A particle in a convex hexagon

The vertices are A(2, 0), B(3, 0), C(5, 2), D(3, 4), E(1, 4) and F(0, 1). Bound the lowest eigenvalue λ of the continuum −∇² with hard walls.

Bounds are rounded outwards (lower ones down, upper ones up), and mean energies are rounded up. Gaps and errors come from the printed bounds.

Each side has a linear function d that vanishes on it, and a point's distance from it is d/|∇d|.

side | function | length | value at (2, 2) | length/distance
AB | d₁ = y | 1 | 2 | 1/2
BC | d₂ = y + 3 − x | 2√2 | 3 | 4/3
CD | d₃ = 7 − x − y | 2√2 | 3 | 4/3
DE | d₄ = 4 − y | 2 | 2 | 1
EF | d₅ = 3x + 1 − y | √10 | 5 | 2
FA | d₆ = x + 2y − 2 | √5 | 4 | 5/4

The area is S = 13.5, the perimeter P = 14.055, and the last column adds up to Q = 7.4167. As 2d₂ + d₃ + d₅ = 14, the inradius is R ≤ 14/(2√2 + √2 + √10) ≤ 1.891. With j = 2.4048255… the first zero of J₀, the classical inequalities for convex regions give:

name | inequality | bound
Hersch | λ ≥ (π/2R)² | 0.6900
Makai | λ ≥ (πP/4S)² | 0.6686
Faber–Krahn | λ ≥ πj²/S | 1.345
Pólya–Szegő | λ ≤ j²Q/2S | 1.589
Pólya | λ ≤ (πP/2S)² | 2.675

Next, |∇ψ|² = (1/13)(2∂xψ + 3∂yψ)² + (1/13)(3∂xψ − 2∂yψ)². The longest chords in these directions are (9/8)×(2, 3) (between D and (3/4, 5/8)) and (6/5)×(3, −2) (between E and (23/5, 8/5)). On a chord t×v, the squared derivative along v costs at least π²/t², so λ ≥ π²(64/1053 + 25/468) ≥ 1.127.

Barta's bound is the infimum of −∇²φ/φ for a positive φ. With φ = d₂^0.9 d₃^0.6 d₄^0.5 d₅^0.9 d₆^0.8 that ratio is

0.18/d₂² + 0.48/d₃² + 0.25/d₄² + 0.9/d₅² + 0.8/d₆² + 0.9/(d₂d₄) + 6.48/(d₂d₅) − 1.44/(d₂d₆) − 0.6/(d₃d₄) + 2.16/(d₃d₅) + 2.88/(d₃d₆) − 0.9/(d₄d₅) + 1.6/(d₄d₆) − 1.44/(d₅d₆).

Exact Bernstein coefficients on 18 triangles show it to be at least 0.992. At (2.3, 1.9), where d = (1.9, 2.6, 2.8, 2.1, 6, 4.1), it is 0.9955. This bound is below Faber–Krahn's.

Crouzeix–Raviart elements prove λ₂ ≥ 3.44, so Temple's bound is mean − variance/(3.44 − mean). The trial states are d₁d₂d₃d₄d₅d₆ times a polynomial. The mean energy and variance below belong to the polynomial that is best for Temple, and Rayleigh's upper bound has its own.

degree | terms | mean | variance | Temple | Rayleigh | gap/Rayleigh | time
0 | 1 | 1.5283 | 0.722 | 1.150 | 1.5283 | 25% | 8 ms
1 | 3 | 1.5346 | 0.720 | 1.156 | 1.496 | 23% | 10 ms
2 | 6 | 1.499 | 0.605 | 1.187 | 1.440 | 18% | 10 ms
4 | 15 | 1.5305 | 0.519 | 1.258 | 1.422 | 12% | 20 ms
6 | 28 | 1.542 | 0.477 | 1.290 | 1.416 | 8.9% | 40 ms
8 | 45 | 1.538 | 0.431 | 1.311 | 1.4139 | 7.3% | 70 ms

Lehmann–Goerisch with 596 quintic finite-element functions gives 1.412328 ≤ λ ≤ 1.412331. Measured from the latter, Temple's error at degree 8 is about 65 times Rayleigh's. At A, with 153.4°, ψ grows as r^1.17, but these polynomials as r².